Relaxation rate of a birth–death process with stimulated and spontaneous emission

A count n = 0, 1, 2, … rises by one at rate b(n) = 4(n + 1) (stimulated and spontaneous emission) and falls by one at rate d(n) = 0.05n(n − 1)(n − 2) + 12 min(n, 6) (three-body loss + service). Bound the generator's gap Δ, with no cut-off on n.

Bounds are rounded outwards (lower ones down, upper ones up), and the constant B in Hardy's inequality is rounded up. Percentages come from the printed bounds.

For any observable f, the differences f(n+1) − f(n) decay under a tridiagonal matrix whose row n is −d(n), a(n) = b(n) + d(n+1), −b(n+1). Constants drop out, so its lowest level is Δ. A positive trial vector with successive ratios v(n) gives Chen's Barta-type bound Δ ≥ inf κ(n), κ = a(n) − d(n)/v(n−1) − b(n+1)v(n).
With v = 1, κ = 0.15n² − 0.15n − 4 for n ≥ 6, and runs 8, 8, 8.3, 8.9, 9.8, 11, 0.5, 2.3, 4.4, …. Its least value is at n = 6, so Δ ≥ 1/2.
With v = 6/5, κ = (n³ + 15n² − 112n + 768)/120 for n ≥ 6, and runs 6.4, 7.6, 9.1, 10.95, 13.2, 15.9, …. Its least value is at n = 0, so Δ ≥ 32/5.

From π(n+1)/π(n) = b(n)/d(n+1), the equilibrium π runs 0.67, 0.22, 0.074, 0.025, 0.0080, 0.0025, …, with median 0. Hardy's inequality gives Δ ≥ 1/(4B), where B is the largest product of a tail's probability and the resistance Σ1/(πb) between it and the median. From the unrounded π, the largest is 0.333 × 0.375 for n ≥ 1. So Δ ≥ 1/(4 × 0.125) ≥ 2.00.

To force κ ≥ x, take p(n) = b(n+1)v(n) from the pivots p(n) = a(n) − x − b(n)d(n)/p(n−1):
n | b | d | a | p at x = 8.1, rounded down | at 8.2, up
0 | 4 | 0 | 16 | 7.9 | 7.8
1 | 8 | 12 | 32 | 11.74 | 11.5
2 | 12 | 24 | 48.3 | 15.66 | 15.06
3 | 16 | 36.3 | 65.2 | 20.01 | 18.44
4 | 20 | 49.2 | 83 | 25.72 | 21.44
5 | 24 | 63 | 102 | 35.11 | 23.28
6 | 28 | 78 | 110.5 | – | 8.486
7 | 32 | 82.5 | 120.8 | – | −198.5
As p(5) ≥ (5/4)b(6), continue with v = 5/4. Then κ(6 + j) − 8.1 ≥ 0.01j³ + 0.3j² + 1.39j ≥ 0, so Δ ≥ 8.1. The pivot −198.5 shows that a finite block has a level at or below 8.2, so Δ ≤ 8.2.

The same two tests, with x optimized:
pivots kept | tail v | Δ ≥ | Δ ≤ | width over the best upper bound | seconds
2 | 6/5 | 6.96 | 11.4 | 55% | 0.03
4 | 5/4 | 7.71 | 8.81 | 14% | 0.03
6 | 5/4 | 8.099 | 8.29 | 2.3% | 0.04
9 | 21/20 | 8.1280 | 8.149 | 0.26% | 0.04
11 | 1 | 8.12965 | 8.1338 | 0.051% | 0.03
13 | 1 | 8.13005 | 8.13063 | 0.0071% | 0.04
15 | 1 | 8.13013 | 8.13019 | <0.001% | 0.04

So 8.13013 ≤ Δ ≤ 8.13019, a width of under 0.001% of the upper bound. Hardy reaches 25% of that bound, and v = 6/5 reaches 79%. The test function n has ⟨b⟩/Var n ≈ 5.99/0.736, about 1.00 times that bound (uncertified).